Consistent marginals for the spin-½ Heisenberg ladder with unequal legs, and with four-spin exchange

Each cell n ∈ ℤ has spins aₙ and bₙ of length ½ (ħ = 1), and

H = Σₙ [aₙ·aₙ₊₁ + 0.25 bₙ·bₙ₊₁ + 2 aₙ·bₙ − 2 (aₙ·aₙ₊₁)(bₙ·bₙ₊₁)].

Bound the ground-state energy per cell, e, by requiring a cluster's density matrix to look translation invariant.

Gaps and percentages come from the printed, rounded numbers, unless stated otherwise.

On the consecutive sites a₁, b₁, a₂, b₂, a₃ (written a₁…a₃), sharing each term equally among its copies gives

K = (1/2) (a₁·a₂ + a₂·a₃) + (1/4) b₁·b₂ + a₁·b₁ + a₂·b₂ − 2 (a₁·a₂)(b₁·b₂),

whose translates add up to H. The sectors of K begin at −2.282 for total spin ½ (5 multiplets), −0.468 for 3/2 (4) and 0.6875 for 5/2 (1). So e ≥ −2.282 (bounds are verified and rounded outwards). Averaged over translations, the true state has the same reduced density matrix (marginal) on a₁b₁a₂ and a₂b₂a₃, and minimizing ⟨K⟩ under that condition raises the bound to −2.105. To see what matters, each row below requires one more operator to have the same mean on all its copies in the cluster. Each was picked for its gain and simplicity, from up to 13 tried at that step.

operator | copies' means in the previous optimal density matrix | e ≥ | part of the full gain so far | lost if only this row is dropped (from unrounded values)
aₙ·aₙ₊₁ | −0.44, −0.11 | −2.198 | 47% | 5%
aₙ·bₙ | −0.65, −0.57 | −2.129 | 86% | 49%
bₙ·aₙ₊₁ | 0.199, 0.159 | −2.105 | 100% | 13%

The multipliers of these conditions add terms that cancel between translates. Rounded, they give the certificate

K′ = 0.15 a₁·a₂ + 0.85 a₂·a₃ + 0.25 b₁·b₂ − 0.4 a₁·b₁ + 2.4 a₂·b₂ − 2 (a₁·a₂)(b₁·b₂) + 0.85 b₁·a₂ − 0.85 b₂·a₃.

For total spin 3/2, with a₁ + b₁, a₁ + b₁ + a₂ and a₁ + b₁ + a₂ + b₂ of lengths (0, ½, 1), (1, ½, 1), (1, 3/2, 1) or (1, 3/2, 2), the matrix is [[41/40, 67√3/240, −√6/24, 0], [67√3/240, −3/4, 73√2/80, 17√30/240], [−√6/24, 73√2/80, −37/80, −17√15/120], [0, 17√30/240, −17√15/120, 11/16]]. The sectors of K′ begin at −2.104 for total spin ½, −2.1161 for 3/2 and 0.6875 for 5/2. So e ≥ −2.117. The last row's −2.105 uses the multipliers before rounding, in a separate certificate.

On a₁…b₃, equal shares give −2.2222, and equal marginals on a₁…b₂ and a₂…b₃ give −2.0938.

operator | copies' means in the previous optimal density matrix | e ≥ | part of the full gain so far
aₙ·bₙ | −0.65, −0.55, −0.65 | −2.0941 | 99.8%

Rounded, the multipliers of these conditions give

K″ = 0.5 a₁·a₂ + 0.5 a₂·a₃ + 0.125 b₁·b₂ + 0.125 b₂·b₃ − 0.25 a₁·b₁ + 2.5 a₂·b₂ − 0.25 a₃·b₃ − (a₁·a₂)(b₁·b₂) − (a₂·a₃)(b₂·b₃).

The sectors of K″ begin at −(29 + 3√161)/32 ≈ −2.095804 for total spin 0, −2.075 for 1, −1.897 for 2 and 0.6875 for 3. So e ≥ −2.0959. The last row's −2.0941 uses the multipliers before rounding, and the full −2.0938 uses all the conditions, in separate certificates.

Matrix-product states of bond dimension χ give e ≤ −1.937 (χ = 2), −2.08722 (χ = 4), −2.08750 (χ = 8) and −2.08756 (χ = 16 to 32). The best product state found has −0.93750, so the correlation energy is about 1.15006. The table's three lower bounds impose no condition, equal means for the terms of H, and equal marginals. The gap from the third to −2.08756 is given relative to the correlation energy.

best cluster tried of each length | states | no condition | terms of H | marginals | gap | time
a₁…a₃ | 32 | −2.282 | −2.129 | −2.105 | 1.5% | 0.05 s
a₁…b₃ | 64 | −2.2222 | −2.0941 | −2.0938 | 0.54% | 0.07 s
a₁…a₄ | 128 | −2.152 | −2.0935 | −2.0930 | 0.47% | 0.08 s
a₁…b₄ | 256 | −2.178 | −2.0932 | −2.0930 | 0.47% | 0.1 s
b₁…b₅ | 512 | −2.162 | −2.0898 | −2.08779 | 0.020% | 0.2 s
b₁…a₆ | 1024 | −2.118 | −2.0889 | −2.08773 | 0.015% | 0.5 s
a₁…a₆ | 2048 | −2.120 | −2.08806 | −2.08773 | 0.015% | 5 s

Hence −2.08773 ≤ e ≤ −2.08756. The lower bound comes from the marginals on b₁…a₆, by a separate certificate that is not printed. On a₁…a₆, operators outside H close 66% of the gap left at −2.08806.

uncertified mean | optimum on 5 spins | on 11 | trial state
aₙ·aₙ₊₁ | −0.224 | −0.189 | −0.189
bₙ·bₙ₊₁ | −0.234 | −0.189 | −0.189
aₙ·bₙ | −0.643 | −0.665 | −0.665
(aₙ·aₙ₊₁)(bₙ·bₙ₊₁) | 0.268 | 0.261 | 0.261
bₙ·aₙ₊₁ | 0.162 | 0.147 | 0.146

The optimum has entropy 1.26 bits on a₁…a₃ but 1.37 on a₁b₁a₂, a drop that no translation-invariant state can have. On a₁…a₆ the drop is 0.33 bits.

With coefficient g on O = (aₙ·aₙ₊₁)(bₙ·bₙ₊₁), equal marginals within b₁…b₅ and freshly optimized trial states with χ ≤ 16 give:

g | e ≥ | e ≤ | product state | gap | ⟨O⟩ at the optimum | in the trial state
−0.5 | −1.70600 | −1.70548 | −0.84375 | 0.060% | 0.248 | 0.248
−1 | −1.83112 | −1.83065 | −0.87500 | 0.049% | 0.253 | 0.253
−2 | −2.08779 | −2.08756 | −0.93750 | 0.020% | 0.261 | 0.261
−3 | −2.35192 | −2.35144 | −1.00000 | 0.036% | 0.267 | 0.267
−4 | −2.6221 | −2.6207 | −1.0625 | 0.090% | 0.273 | 0.272